Rydberg blockade on a 21-site patch of the kagome lattice, at detuning Δ = 4

21 atoms sit on a triangular grid of spacing 1 (dots are empty):
   .   .   .   .   1
 .   .   2   .   3   .
   .   4   .   5   .
 .   6   .   7   .   8
   9  10  11  12  13
14   .  15   .  16   .
   .  17   .  18   .
 .  19   .  20   .   .
  21   .   .   .   .
A radius of 2.3 blockades 76 pairs. No such pair may be doubly excited. In units of half the Rabi frequency, H = −Σ σˣᵢ − Δk on the allowed configurations, where k counts excited atoms and Δ = 4. Bound the lowest energy E₀.

Bounds, including those on Hψ/ψ, ⟨k⟩ and the cliques' levels, are rounded outwards (lower ones down, upper ones up). Widths come from the printed bounds.

Keeping the blockade only inside the cliques {1}, {2,4,6,7}, {3,5,8}, {9,10,14,15,17}, {11,12,13,16,18}, {19,20}, {21} enlarges the space, which can only lower the energy. Each clique is then a superatom whose drive grows as √size, with lowest level −(4 + √(16 + 4×5))/2 = −5, −(4 + √(16 + 4×4))/2 > −4.829, −(4 + √(16 + 4×3))/2 > −4.646, −(4 + √(16 + 4×2))/2 > −4.45 and −(4 + √(16 + 4×1))/2 > −4.237, so E₀ ≥ −2×5 − 4.829 − 4.646 − 4.45 − 2×4.237 = −32.399.

Off-diagonal elements are ≤ 0, so E₀ ≥ min Hψ/ψ for any ψ > 0 (Barta). The N(k) configurations with k excitations leave at most F(k) atoms free to be excited. Take ψ = 1.54ᵏ. Then Hψ/ψ (last column) is lowest for an excited set that leaves the most free:
k | N | such a set | its free atoms | F | −k/1.54 − 4k − 1.54F ≥
0 | 1 | {} | {1…21} | 21 | −32.34
1 | 21 | {1} | {2,4,6…21} | 18 | −32.37
2 | 134 | {1,21} | {2,4,6…16,18,20} | 15 | −32.4
3 | 332 | {1,2,21} | {8…16,18,20} | 11 | −30.89
4 | 340 | {1,2,8,21} | {9,10,11,14,15,18,20} | 7 | −29.38
5 | 135 | {1,2,8,20,21} | {9,10,11,14} | 4 | −29.41
6 | 25 | {1,2,8,11,14,20} | {21} | 1 | −29.44
7 | 1 | {1,2,8,11,14,20,21} | {} | 0 | −32.55
So this ψ gives E₀ ≥ −32.55. From above, ψ = 13ᵏ weights the rows by N×169ᵏ, mostly k = 6 (12.8%) and k = 7 (86.8%). The unrounded weights give ⟨k⟩ ≥ 6.863, so E₀ ≤ −(4 + 2/13)⟨k⟩ ≤ −28.50.

Now let ψ be any function of k. Barta gives E₀ ≥ −30.32 if every ratio r(k) = ψ(k+1)/ψ(k) has F(k)r(k) ≤ 30.32 − 4k − k/r(k−1). Rounding each down:
  r(0) = 30.32/21 → 1.443
  r(1) = (30.32 − 4 − 1/1.443)/18 → 1.423
  r(2) = (30.32 − 8 − 2/1.423)/15 → 1.394
  r(3) = (30.32 − 12 − 3/1.394)/11 → 1.469
  r(4) = (30.32 − 16 − 4/1.469)/7 → 1.656
  r(5) = (30.32 − 20 − 5/1.656)/4 → 1.825
  r(6) = (30.32 − 24 − 6/1.825)/1 → 3.032
and finally 30.32 − 28 − 7/3.032 ≈ 0.011 ≥ 0. This is a tridiagonal eigenproblem with squared off-diagonals (k+1)F(k) = 21, 36, 45, 44, 35, 24, 7. Rayleigh's upper bound replaces F(k) by its mean (k+1)N(k+1)/N(k), giving 21, 2²×134/21 ≈ 25.5, 3²×332/134 ≈ 22.3, 4²×340/332 ≈ 16.4, 5²×135/340 ≈ 9.93, 6²×25/135 ≈ 6.67, 7²×1/25 ≈ 1.96.

Or each excited atom brings its own factor:
atoms | neighbours | factor | true occupation ≈
1, 21 | 1: {3,5} | 3.44 | 0.95
2, 20 | 2: {3…7} | 3.43 | 0.95
3, 19 | 3: {1,2,5,7,8} | 0.66 | <0.0001
8, 14 | 8: {3,5,7,12,13,16} | 3.43 | 0.95
4, 18 | 4: {2,5,6,7,9,10,11} | 0.66 | 0.0002
9, 13 | 9: {4,6,10,11,14,15,17} | 0.47 | 0.0002
6, 16 | 6: {2,4,7,9,10,11,14,15} | 0.28 | <0.0001
5, 17 | 5: {1,2,3,4,7,8,11,12,13} | 0.28 | <0.0001
10, 12 | 10: {4,6,7,9,11,12,14,15,17} | 0.47 | 0.0002
7, 15 | 7: {2…6,8,10,11,12,13,15,16} | 0.22 | <0.0001
11 | 11: {4,5,6,7,9,10,12,13,15,16,17,18} | 3.37 | 0.94
Of the 989 configurations, none is worse than the first of these three:
  {5,6,16,17} excited, none free: −16 − 4/0.28 ≥ −30.286
  none excited, all free: −2×3.44 − 4×3.43 − 4×0.66 − 4×0.28 − 2×0.22 − 4×0.47 − 3.37 ≥ −30.050
  {1,2,8,11,14,20,21} excited, none free: −28 − 2/3.44 − 4/3.43 − 1/3.37 ≥ −30.045
So E₀ ≥ −30.286, against −32.55 with one factor.

Barta's and Rayleigh's bounds, each optimized separately, with parameters counted after symmetry and widths relative to the 1.65662 that driving provably gains below −28:
  ψ(k), from the two tridiagonal eigenvalues (7 parameters): [−30.3145, −28.5347], 107%
  a factor per excited atom (11 parameters, 0.1 s): [−30.0451, −29.6564], 23%
  × a function of k (17 parameters): [−29.7073, −29.6564], 3.1%
  × a factor per free atom (27 parameters, 0.4 s): [−29.6583, −29.6566], 0.10%
  × pair factors at distance 2 in the blockade graph (71 parameters, 1 s): [−29.65705, −29.65661], 0.027%
  eigenvector (all 989 configurations): [−29.65663, −29.65662]

Eigenvectors also give E₀ ≥ −28.0056 at Δ = 3.75 and −31.318 at 4.25. By concavity in Δ, the ground state's ⟨k⟩ lies between 4(29.65662 − 28.0056) = 6.60408 and 4(31.318 − 29.65662) = 6.64552. So a measurement finds the one maximum independent set with probability ≥ ⟨k⟩ − 6 ≥ 0.60408 (numerically 0.68).